Chiral XY chain with a biquadratic coupling in the potential 0.6(1 − cos x) + 0.8(1 − cos 3x)

An infinite classical chain has planar spins at angles xᵢ, and H = Σ [W(xᵢ₊₁ − xᵢ) + V(xᵢ)], with W(d) = 1 − cos(d − a) + 0.2(1 − cos 2d) and V(x) = 0.6(1 − cos x) + 0.8(1 − cos 3x). Bound the least energy per site, E₀, over all configurations and mean twists, for a = 50°, 60°, 85°, 110°, 140° and 165°.

Bounds are rounded outwards (lower ones down, upper ones up) after allowing for numerical error, so even a round value can move by one in the last place. Gaps come from the printed bounds.

Give the link from x to y the energy W(y − x) + (V(x) + V(y))/2 + u(y) − u(x). For any bounded u the last two terms telescope, so the cheapest link bounds E₀ from below. The symmetry (x, y) → (−y, −x) allows an odd u, so take u = Σ bₘ sin mx, with m = 1 to n. A linear program chooses the bₘ, and interval arithmetic on a refined grid, with a bound on the curvature between its points, proves each minimum. By periodicity only |y − x − a| ≤ π matters.

For a = 50°, the trial state, from a search of periodic ones, has every x = 0°. It gives E₀ ≤ 0.35722, while states with mean steps of 60° and 51.4° lie 189% and 189% higher (such comparisons use unrounded energies, and omit rivals with periods over 7 sites, which can lie closer or slightly lower). With u = 0 a cheapest link runs from about −6° to 6°, and changes sin x by 0.21, which a chain cannot do on average. Percentages are relative to the upper bound.

n | bₘ | lower bound | gap
0 | – | 0.2713 | 24%
1 | 0.78 | 0.35718 | 0.011%

For a = 60°, the trial state has every x = 0°. It gives E₀ ≤ 0.50001, while states with mean steps of 60° and 51.4° lie 82% and 109% higher. With u = 0 a cheapest link runs from about −8° to 8°, and changes sin x by 0.28.

n | bₘ | lower bound | gap
0 | – | 0.385 | 23%
1 | 0.694 | 0.49546 | 0.91%
2 | 0.7, 0.1 | 0.49982 | 0.038%

For a = 85°, the trial state has every x = 0°. It gives E₀ ≤ 0.91285, while states with mean steps of 60° and 72° lie 19% and 23% higher. With u = 0 a cheapest link runs from about −10° to 10°, and changes sin x by 0.35.

n | bₘ | lower bound | gap
0 | – | 0.740 | 19%
1 | 0.3 | 0.8285 | 9.2%
2 | 0.48, 0.25 | 0.91279 | 0.0066%

For a = 110°, the trial state takes x = 0°, 116.6°, 243.4° and repeats 360° further on, a mean step of 120°. It gives E₀ ≤ 0.90488, while states with mean steps of 102.9° and 90° lie 6.0% and 10% higher. With u = 0 a cheapest link runs from about −118° to 2°, and changes sin x by 0.92.

n | bₘ | lower bound | gap
0 | – | 0.760 | 16%
1 | 0.153 | 0.89734 | 0.83%
2 | 0.115, −0.044 | 0.89936 | 0.61%
3 | 0.1266, −0.0427, 0.0541 | 0.90482 | 0.0066%

For a = 140°, the trial state takes x = 0°, 116.6°, 243.4° and repeats 360° further on, a mean step of 120°. It gives E₀ ≤ 0.94987, while states with mean steps of 144° and 154.3° lie 8.3% and 12% higher. With u = 0 a cheapest link runs from about −125° to 8°, and changes sin x by 0.96.

n | bₘ | lower bound | gap
0 | – | 0.744 | 22%
1 | 0.117 | 0.8546 | 10%
2 | 0.0816, −0.0521 | 0.8572 | 9.8%
3 | 0.1248, −0.0445, 0.2264 | 0.94982 | 0.0053%

For a = 165°, the trial state takes x = 14.6°, 228.4° and repeats 360° further on, a mean step of 180°. It gives E₀ ≤ 1.01282, while states with mean steps of 154.3° and 144° lie 5.5% and 8.8% higher. With u = 0 a cheapest link runs from about −129° to 12°, and changes sin x by 0.99.

n | bₘ | lower bound | gap
0 | – | 0.860 | 15%
1 | 0.09 | 0.9473 | 6.5%
2 | 0.057, −0.062 | 0.9508 | 6.1%
3 | 0.044, −0.092, 0.043 | 0.9984 | 1.4%
5 | not listed | 1.01244 | 0.038%

The lower bounds took 4 s.